Bound states of a network with six attractive vertices and four leads

The wires are AB, AC, BD, CF, DE, FG, HJ, HL, IJ, JK, KL of length 1; DF, GH, GI of length 2. Half-infinite leads start at B, D, I and K. A continuous ψ has the energy ∫ψ′² + Σαψ(vertex)², with α = −1 at A, C, D, G, I and L; α = 0 at F, H and J; α = 2 at B, E and K. Count the levels λ = −κ² below the continuum, and bound them.

Bounds on λ and κ are rounded outwards (lower ones down, upper ones up), and for the supersolution κ coth κℓ is rounded down and κ/sinh κℓ up. Percentages and factors come from the printed bounds, and are rounded up.

For given vertex values, named after the vertices, the least energy is approached with ψ linear on the wires and nearly constant on the leads:

A² + 4B² + C² + 3D²/2 + 3E² + 5F²/2 + G² + 5H²/2 + I²/2 + 3J² + 4K² + L² − 2AB − 2AC − 2BD − 2CF − 2DE − DF − 2FG − GH − GI − 2HJ − 2HL − 2IJ − 2JK − 2KL
= 3(E − D/3)² + (A − B − C)² + 3(B − C/3 − D/3)² − (1/3)(C + D + 3F)² + (7/6)(D + 3F/7)² + (37/7)(F − 7G/37)² + (30/37)(G − 37H/60 − 37I/60)² + (23/120)(I − 37H/23 − 120J/23)² + (39/23)(H − 20J/13 − 23L/39)² − (81/13)(J + 13K/81 + 20L/81)² + (337/81)(K − 61L/337)² + (661/1011)L².

With two negative squares, there are exactly two negative levels.

Cutting every wire at its midpoint lowers all levels, and forcing ψ = 0 at a vertex's neighbours raises the lowest. Either way, each attractive vertex is left at the centre of a star, whose κ solves one equation.

vertex | cut star | pinned star
A, C, L | κ[2 tanh(κ/2)] = 1, κ ≤ 1.044 | unbound: Σ1/ℓ = 2 ≥ 1
D | κ[1 + 2 tanh(κ/2) + tanh(κ)] = 1, κ ≤ 0.509 | unbound: Σ1/ℓ = 5/2 ≥ 1
G | κ[tanh(κ/2) + 2 tanh(κ)] = 1, κ ≤ 0.67 | unbound: Σ1/ℓ = 2 ≥ 1
I | κ[1 + tanh(κ/2) + tanh(κ)] = 1, κ ≤ 0.562 | unbound: Σ1/ℓ = 3/2 ≥ 1

So λ₁ ≥ −1.09. No pinned star binds, though the network does.

For given vertex values, the least energy plus κ²∫ψ² is a quadratic form. Its matrix Q has the diagonal α + κ×(leads) + Σκ coth κℓ and the off-diagonals −κ/sinh κℓ. At κ = 0.63, (κ coth κℓ, κ/sinh κℓ) is (1.128, 0.937) for ℓ = 1; (0.740, 0.389) for ℓ = 2. Rounded down and applied to (92, 21, 102, 16, 5, 44, 32, 11, 14, 9, 5, 12), Q gives

A: 1.256×92 − 0.937×(21 + 102) = 0.301
B: 4.886×21 − 0.937×(92 + 16) = 1.41
C: 1.256×102 − 0.937×(92 + 44) = 0.68
D: 2.626×16 − 0.937×(21 + 5) − 0.389×44 = 0.538
E: 3.128×5 − 0.937×16 = 0.648
F: 2.996×44 − 0.937×(102 + 32) − 0.389×16 = 0.042
G: 1.608×32 − 0.937×44 − 0.389×(11 + 14) = 0.503
H: 2.996×11 − 0.389×32 − 0.937×(9 + 12) = 0.831
I: 1.498×14 − 0.389×32 − 0.937×9 = 0.091
J: 3.384×9 − 0.937×(11 + 14 + 5) = 2.346
K: 4.886×5 − 0.937×(9 + 12) = 4.753
L: 1.256×12 − 0.937×(11 + 5) = 0.08

Such a positive vector with no negative row (a supersolution) makes Q positive semidefinite, so λ₁ ≥ −0.3969. In general Q has one negative pivot for each level below −κ². Take the pivots from A to L.

At κ = 0.622 they are 1.25, 4.17, 0.429, 2.34, 2.75, 0.671, 0.284, 2.45, 0.825, 1.43, 4.26, 0.111, and at 0.621 the negative one is L's −0.31, so −0.3869 ≤ λ₁ ≤ −0.3856.
At κ = 0.349 they are 1.08, 3.54, −0.031, 3.67, 2.78, 17.7, 1.14, 2.47, 0.768, 1.29, 3.68, 0.0012, and at 0.348 the negative ones are C's −0.033 and L's −0.0041, so −0.12181 ≤ λ₂ ≤ −0.12110.

Against those upper bounds, κ² of the deepest cut stars overstates the binding energies by at most a factor of 2.9 and a factor of 9.1, and the supersolution, with κ set just above the numerical ground state's, overstates the first by at most 3.0%.